Bosons with frustrated hopping on the triangular bilayer at filling 1/3

Each site of the infinite triangular bilayer (one layer directly above the other) holds any number of bosons, n = b†b. A site has 6 in-plane bonds and 1 interlayer bond.
H = Σ_in-plane K_ij + Σ_interlayer K_ij + Σ u_i, with K_ij = b_i†b_j + h.c. and u = 5n(n − 1).
Bound e, the lowest energy per site at mean density ⟨n⟩ = 1/3.

Bounds and percentage ranges are rounded outwards (lower ends down, upper ends up). Gaps and other percentages come from the printed numbers.

Anderson's bound writes H as a sum of overlapping cluster Hamiltonians h, each at least its lowest level. A chemical potential handles the density: replacing u by v = u + 7n shifts e by 7/3. Each h conserves N = Σ n, so small N can be diagonalized (levels at or near the minimum are rounded down, to certified floors). For the tail of large N, h is bounded by a sum of one-site floors, since ±K_ij ≤ n_i + n_j.
An in-plane bond has h = K₁₂ + (1/7)(v₁ + v₂). On |0, 2⟩, |1, 1⟩, |2, 0⟩ it is [24/7, √2, 0; √2, 2, √2; 0, √2, 24/7]. For N = 0…2 the lowest levels are 0, −0.0001, 0.591. For whole n the floor is (5/7)n² − (5/7)n ≥ 0 on each end, so h ≥ 0 for all N.
An interlayer bond has the same h as an in-plane bond.
So e ≥ −7/3 + 3 × (−0.0001) + 1/2 × (−0.0001) ≥ −2.334.

Trial states bound e from above. The best Gutzwiller product of one-site states that was found has probabilities P(0), P(1), … ≈ 0.679, 0.309, 0.012, <0.001, … with |⟨b⟩| = 0.55; its phases are optimized over a 6-site cell. From its unrounded amplitudes, on-site energy 0.1212 and hopping −1.191 give e ≤ −1.069. Products of clusters of 2 sites, holding 1/9 of the in-plane bonds and 1/3 of the interlayer bonds, give −1.073. Those of 3 sites, holding 1/3 of the in-plane bonds, give −1.073. Those of 4 sites, holding 1/3 of the in-plane bonds and 1/3 of the interlayer bonds, give −1.076.

In the table, a cluster's bonds first have equal weights within a class, each with its share of its ends. Then each u, n and bond gets its own weight. The chemical potential is optimized for every entry. Sectors up to the listed N (lower for a row's smaller clusters) are certified one by one. Gaps from the reweighted bounds to −1.076 are relative to T = 1.19, the size of the hopping energy in the cluster product.
clusters | sites | N ≤ | states in the largest sector | e ≥ (equal) | e ≥ (reweighted) | gap | seconds
bonds | 2, 2 | 24 | 25 | −2.334 | −2.334 | 106% | 0.3
pairs of adjacent bonds of one class + interlayer bonds | 3, 2 | 4 | 15 | −2.334 | −2.334 | 106% | 0.1
triangles + interlayer bonds | 3, 2 | 4 | 15 | −1.417 | −1.334 | 22% | 0.1
two triangles on one bond + interlayer bonds | 4, 2 | 6 | 84 | −1.635 | −1.246 | 14% | 0.4

Once averaged over the lattice's symmetries, a state has the same ⟨n⟩, ⟨u⟩ and ⟨K⟩ throughout each class, and reweighting exploits that. The optimum of the equally weighted two triangles on one bond + interlayer bonds has these uncertified averages:
part | averages | its best share of the class's u or K
α: 2 sites of degree 2 | ⟨n⟩ = 0.43, ⟨u⟩ = 0.10 | 0.55
β: 2 sites of degree 3 | ⟨n⟩ = 0.23, ⟨u⟩ = 0.01 | 0.45
4 in-plane bonds α–β | ⟨K⟩ = −0.59 | 0.67
1 in-plane bond β–β | ⟨K⟩ = 0.40 | 0.33
γ: 2 sites of degree 1 | ⟨n⟩ = 0.50, ⟨u⟩ = 0.00 | <0.01
1 interlayer bond γ–γ | ⟨K⟩ = −1.00 | 1.00
After reweighting, ⟨u⟩ = 0.00 to 0.03 on sites, ⟨K⟩ = −0.31 on in-plane bonds and ⟨K⟩ = −0.67 on interlayer bonds. Leaving the weights of n, of u or of the bonds unoptimized gives −1.386, −1.278 or −1.466. With all weights free, also making equivalent sites agree on every P(n) up to n = 4 adds nothing visible. Thus −1.246 ≤ e ≤ −1.076, and the Gutzwiller bound is too high by 0.58% to 15% of T.

With the hopping scaled by s, using reweighted two triangles on one bond + interlayer bonds:
s | e ≥ | Gutzwiller e ≤ | its largest |⟨b⟩|
1/4 | −0.306 | −0.236 | 0.50
1/2 | −0.615 | −0.497 | 0.52
3/4 | −0.929 | −0.777 | 0.54
5/4 | −1.567 | −1.371 | 0.55
3/2 | −1.890 | −1.679 | 0.56
2 | −2.541 | −2.308 | 0.56
As e is concave in s, the true hopping energy at s = 1 is at least (−2.541 + 1.076)/1 = −1.465 and at most (−1.076 + 0.306)/0.75 < −1.026.